When does the finite-range well 1 − ln r first bind in four dimensions, ℓ = 0? Pointwise and averaged bounds

Take H = −∇² − g v(r) (ħ = 1, mass ½) in the continuum in four dimensions, with v(r) = 1 − ln r for r < 1 and v = 0 beyond. Bound states with ℓ = 0 appear at g = g₁, g₂, …. Write the radial function at zero energy as f, and bound g₁ by iterating from f₀ = 1. Compare the start 1 − 2r/3, and the case of ℓ = 1.

Bounds are rounded outwards (lower ones down, upper ones up), and Temple's parameter ρ is rounded down. Errors and gaps come from the printed numbers.

Let h = Gf be the bounded solution of −h″ − 3h′/r = v f on r ≤ 1 with h′(1) = −2h(1), which joins on to the radial function 1/r² outside. G has a positive kernel and eigenvalues 1/gⱼ, so g₁ lies between the extremes of f/Gf for any positive f (Collatz–Wielandt). Put fₙ₊₁ = Gfₙ.

v f₀ = 1 − ln(r)
f₁ = 3/8 − 7r²/32 + r² ln(r)/8
f₀/f₁ has its minimum 1/(3/8) = 8/3 ≈ 2.6667 at r = 0, and has its maximum 1/(5/32) = 32/5 = 6.4 at r = 1.
v f₁ = 3/8 − 3 ln(r)/8 − 7r²/32 + 11r² ln(r)/32 − r² ln²(r)/8
f₂ = 103/1024 − 21r²/256 + 3r² ln(r)/64 + 455r⁴/27648 − 43r⁴ ln(r)/2304 + r⁴ ln²(r)/192
f₁/f₂ has its minimum (3/8)/(103/1024) = 384/103 ≈ 3.7282 at r = 0, and has its maximum (5/32)/(121/3456) = 540/121 ≈ 4.4628 at r = 1.
v f₂ = 103/1024 − 103 ln(r)/1024 − 21r²/256 + 33r² ln(r)/256 − 3r² ln²(r)/64 + 455r⁴/27648 − 971r⁴ ln(r)/27648 + 55r⁴ ln²(r)/2304 − r⁴ ln³(r)/192
f₃ = 16381/663552 − 721r²/32768 + 103r² ln(r)/8192 + 455r⁴/73728 − 43r⁴ ln(r)/6144 + r⁴ ln²(r)/512 − 13343r⁶/21233664 + 941r⁶ ln(r)/884736 − 131r⁶ ln²(r)/221184 + r⁶ ln³(r)/9216
f₂/f₃ has its minimum (103/1024)/(16381/663552) = 66744/16381 ≈ 4.0745 at r = 0, and has its maximum (121/3456)/(19409/2359296) = 247808/58227 ≈ 4.2559 at r = 1. Then f₄ is found in the same way, but not written out.

G is symmetric, so aᵢ₊ⱼ = ∫₀¹ r³ v fᵢ fⱼ dr depends only on i + j, and each aₖ/aₖ₊₁ is a Rayleigh quotient above g₁.
a₀ = 1/4 + 1/16 = 5/16 = 0.3125
a₁ = 3/32 + 3/128 − 7/192 − 11/1152 − 1/864 = 121/1728 ≈ 0.07002315, a₀/a₁ = 540/121 ≈ 4.462810
a₂ = 19409/1179648 ≈ 0.01645321, a₁/a₂ = 247808/58227 ≈ 4.255895
a₃ ≈ 0.003902076, a₂/a₃ ≈ 4.216528
a₄ ≈ 0.0009273079, a₃/a₄ ≈ 4.207962

Temple's inequality needs a number ρ ≤ g₂. Here Tr G = ∫₀¹ r v dr/2 = 3/8 = 0.375, so g₁ ≤ a₁/a₂ ≤ 4.256 gives g₂ ≥ 1/(3/8 − 1/4.256) ≥ 7.14. With ρ = 7.14, g₁ ≥ (ρaₖ₊₁ − aₖ)/(ρaₖ₊₂ − aₖ₊₁) if the numerator is positive, and k = 0 gives about 0.187465/0.0474528. The row for fₙ gives the extremes of fₙ₋₁/fₙ, and then Temple's lower and Rayleigh's upper bound from the unrounded moments up to a₂ₙ, each pair with its relative gap.

iterate | least ratio | greatest | gap/g₁ | Temple | Rayleigh | gap/g₁
f₁ | 2.66 | 6.40 | 89% | 3.95 | 4.256 | 7.3%
f₂ | 3.72 | 4.47 | 18% | 4.1956 | 4.2080 | 0.29%
f₃ | 4.07 | 4.256 | 4.4% | 4.20491 | 4.20556 | 0.015%
f₄ | 4.172 | 4.217 | 1.1% | 4.205393 | 4.2054290 | 0.00086%

A validated node count gives 4.20542133 < g₁ < 4.20542134, and g₂ ≈ 17.92. Measured from the middle of that interval, the last step divided the least ratio's error by 4.1 and Rayleigh's by 18. Knowing g₂ ≥ 17.9 would raise Temple's bound at f₂ to 4.205329, and cut its error from 0.23% to 0.0022%.

Starting instead from f₀ = 1 − 2r/3:
v f₀ = 1 − ln(r) − 2r/3 + 2r ln(r)/3
f₁ = 49/216 − 7r²/32 + r² ln(r)/8 + 46r³/675 − 2r³ ln(r)/45
f₀/f₁ has an interior minimum just above 4.05 at r ≈ 0.35, and has its maximum 1/(49/216) = 216/49 ≈ 4.4082 at r = 0.
v f₁ = 49/216 − 49 ln(r)/216 − 7r²/32 + 11r² ln(r)/32 − r² ln²(r)/8 + 46r³/675 − 76r³ ln(r)/675 + 2r³ ln²(r)/45
f₂ = 104549/1920000 − 343r²/6912 + 49r² ln(r)/1728 + 455r⁴/27648 − 43r⁴ ln(r)/2304 + r⁴ ln²(r)/192 − 18962r⁵/5788125 + 676r⁵ ln(r)/165375 − 2r⁵ ln²(r)/1575
f₁/f₂ has an interior minimum just above 4.162 at r ≈ 0.18, and has its maximum (61/800)/(533719/29635200) = 2259684/533719 ≈ 4.2338 at r = 1.
a₀ = 1/4 + 1/16 − 4/15 − 4/75 + 2/27 + 1/81 = 2557/32400 ≈ 0.07891975
a₁ = 69463/3704400 ≈ 0.01875148, a₀/a₁ = 877051/208389 ≈ 4.208720
a₂ ≈ 0.004458161, a₁/a₂ ≈ 4.206103
So a₁/a₂ gives g₁ ≤ 4.20611, an error of 0.016% instead of 1.2%, and f₁/f₂ lies between 4.162 and 4.234, a gap of 1.7% instead of 18%.

For ℓ = 1, the radial function is r f, −h″ − 5h′/r = v f with h′(1) = −4h(1), and aᵢ₊ⱼ = ∫₀¹ r⁵ v fᵢ fⱼ dr. From f₀ = 1:
v f₀ = 1 − ln(r)
f₁ = 3/16 − 5r²/36 + r² ln(r)/12
f₀/f₁ has its minimum 1/(3/16) = 16/3 ≈ 5.3333 at r = 0, and has its maximum 1/(7/144) = 144/7 ≈ 20.571 at r = 1.
v f₁ = 3/16 − 3 ln(r)/16 − 5r²/36 + 2r² ln(r)/9 − r² ln²(r)/12
f₂ = 103/4608 − 5r²/192 + r² ln(r)/64 + 277r⁴/36864 − 41r⁴ ln(r)/4608 + r⁴ ln²(r)/384
f₁/f₂ has its minimum (3/16)/(103/4608) = 864/103 ≈ 8.3883 at r = 0, and has its maximum (7/144)/(47/12288) = 1792/141 ≈ 12.709 at r = 1.
a₀ = 1/6 + 1/36 = 7/36 ≈ 0.1944444
a₁ = 1/32 + 1/192 − 5/288 − 1/288 − 1/3072 = 47/3072 ≈ 0.01529948, a₀/a₁ = 1792/141 ≈ 12.70922
a₂ = 547063/414720000 ≈ 0.001319114, a₁/a₂ = 6345000/547063 ≈ 11.59830
a₃ ≈ 0.00011672844, a₂/a₃ = 59082804/5228239 ≈ 11.30071
a₄ ≈ 0.000010416436, a₃/a₄ ≈ 11.20618
Tr G² = 11/1152 ≈ 0.0095486 and g₁ ≤ a₁/a₂ ≤ 11.6 allow ρ = 21.7. Temple's quotient at f₂ is about 0.00121389/0.000109308, so the moments give 11.105 ≤ g₁ ≤ 11.207, while f₁/f₂ lies between 8.3 and 12.8. These gaps are 0.91% and 40% of the node count's g₁ ≈ 11.16.